Free energy of the spin-½ transverse-field Ising antiferromagnet on the Shastry–Sutherland lattice at T = 2

The infinite Shastry–Sutherland lattice has sites A, B, C and D in each cell (x,y). The bonds are A–B, A–B(−1,0), A–C, A–C(0,−1), A–D(−1,−1), B–C, B–D, B–D(0,−1), C–D, C–D(−1,0) and their translates, where a bare letter means cell 0. Each site has Pauli matrices X, Y, Z, and H is the sum of XᵢXⱼ over bonds and −3 Zᵢ over sites. Bound f = −T ln tr e^(−H/T) per site.

Bounds are rounded outwards (lower ones down, upper ones up). Gaps and their scale Δ come from the printed numbers, and Δ is rounded up.

Cover the lattice with copies of a tile of N sites. The product of their Gibbs states gives Nf ≤ −T ln tr e^(−H_tile/T) + ⟨cut bonds⟩ (Gibbs–Bogoliubov). For a lower bound, put bonds related by H's symmetries in one class, and divide each coupling in the tile by the share of its class that the tiles keep. H is then the mean of that tiling's symmetric images, and as f is concave in H, Nf is at least the scaled tile's free energy.

The tile 1 = A, 2 = B, 3 = C, 4 = D has these levels.
even number of ↓: the characteristic polynomial has the factor E⁵ − E⁴ − 162E³ + 130E² + 1169E + 15, and the levels are −12.350, −2.357, −1 (×2), −0.013, 1, 3.204, 12.516
odd number of ↓: the characteristic polynomial has the factor E⁴ − 2E³ − 88E² + 74E + 1311, and the levels are −7.762, −7, −√37, −3.979, 4.690, 5, √37, 9.051
With them unrounded, the trace is e^(6.175) + e^(3.88) + e^(7/2) + e^(3.04) + e^(1.99) + … ≈ 599.0, and the cut bonds average zero, so f ≤ −3.1976. Scaling 1–2, 1–3, 2–3, 2–4, 3–4 by 2 makes the trace e^(6.618) + e^(4.92) + e^(4) + e^(3.16) + e^(2.31) + … ≈ 986.0, so f ≥ −3.4469.

These are the bounds from the most compact tiles found, with times that leave out that search.
N | bonds kept | f ≥ | f ≤ | time
4 | 5 of 10 | −3.4469 | −3.1976 | 0.01 s
8 | 12 of 20 | −3.4171 | −3.2244 | 0.04 s

Now order the sites by y, then x, then letter. Give each a shield, a few earlier sites, and let h be its bonds to earlier sites plus its field. By strong subadditivity, f is at least the mean over sites of ⟨h⟩ − T[S(site and shield) − S(shield)]. Each term alone is at least −T ln λmax(R), where R is e^(−h/T) traced over the site.
A has the earlier neighbours B(−1,0), C(0,−1), D(−1,−1), and R has eigenvalues 5.066 (×6), 8.462 (×2). Its shield then grows by D(−1,0).
B has the earlier neighbours A, D(0,−1), and R has eigenvalues 4.705 (×2), 6.231 (×2). Its shield then grows by D(−1,0), C(1,−1).
C has the earlier neighbours B, A, D(−1,0), and R has eigenvalues 5.066 (×6), 8.462 (×2). Its shield then grows by D(1,−1).
D has the earlier neighbours C, B, and R has eigenvalues 4.705 (×2), 6.231 (×2). Its shield then grows by D(1,−1), D(−1,0).
So −(1/2) ln(8.462 × 6.231 × 8.462 × 6.231) gives f ≥ −3.97. The Markov entropy decomposition instead minimizes that mean over density matrices that agree wherever their images under H's symmetries overlap, with shields grown to k sites. Its gap to the best tiling's f ≤ −3.2244 is given relative to Δ = 1.94, the most that the best lower bound lets f lie below −T ln 2.
k | unknown averages | f ≥ | gap/Δ | time
2 | 80 | −3.3520 | 6.6% | 0.3 s
3 | 164 | −3.3470 | 6.3% | 0.4 s
4 | 819 | −3.3190 | 4.9% | 3 s

These are some uncertified averages in the density matrices that attain those bounds, with a dash where none of them holds the sites.
average | k = 2 | k = 3 | k = 4
⟨XX⟩ on A, B | −0.232 | −0.225 | −0.199
⟨XX⟩ on A, D(−1,−1) | −0.053 | −0.063 | −0.072
⟨Z⟩ on A | 0.810 | 0.814 | 0.828
⟨XX⟩ on B(−1,0), C(0,−1) | 0.430 | 0.426 | 0.152
⟨XX⟩ on B, D(−1,0) | −0.145 | −0.083 | −0.026
⟨XX⟩ on A, D(0,−1) | 0.405 | 0.318 | 0.158
⟨XX⟩ on D(0,−1), D(−1,0) | – | 0.093 | 0.080
⟨XX⟩ on C, D(1,−1) | – | −0.121 | 0.010
⟨XX⟩ on B, D(1,−1) | – | −0.121 | −0.276

For comparison, the high-temperature series −T ln 2 − (23/4)T⁻¹ + T⁻² + (323/24)T⁻³ is no bound. It is set beside the bounds on f here.
T | k = 3 ≥ | tiles ≤ | series
8 | −6.267 | −6.174 | −6.222
4 | −4.052 | −3.924 | −3.937
2 | −3.347 | −3.224 | −2.329
1 | −3.233 | −3.115 | 8.015
1/2 | −3.251 | −3.110 | 99.820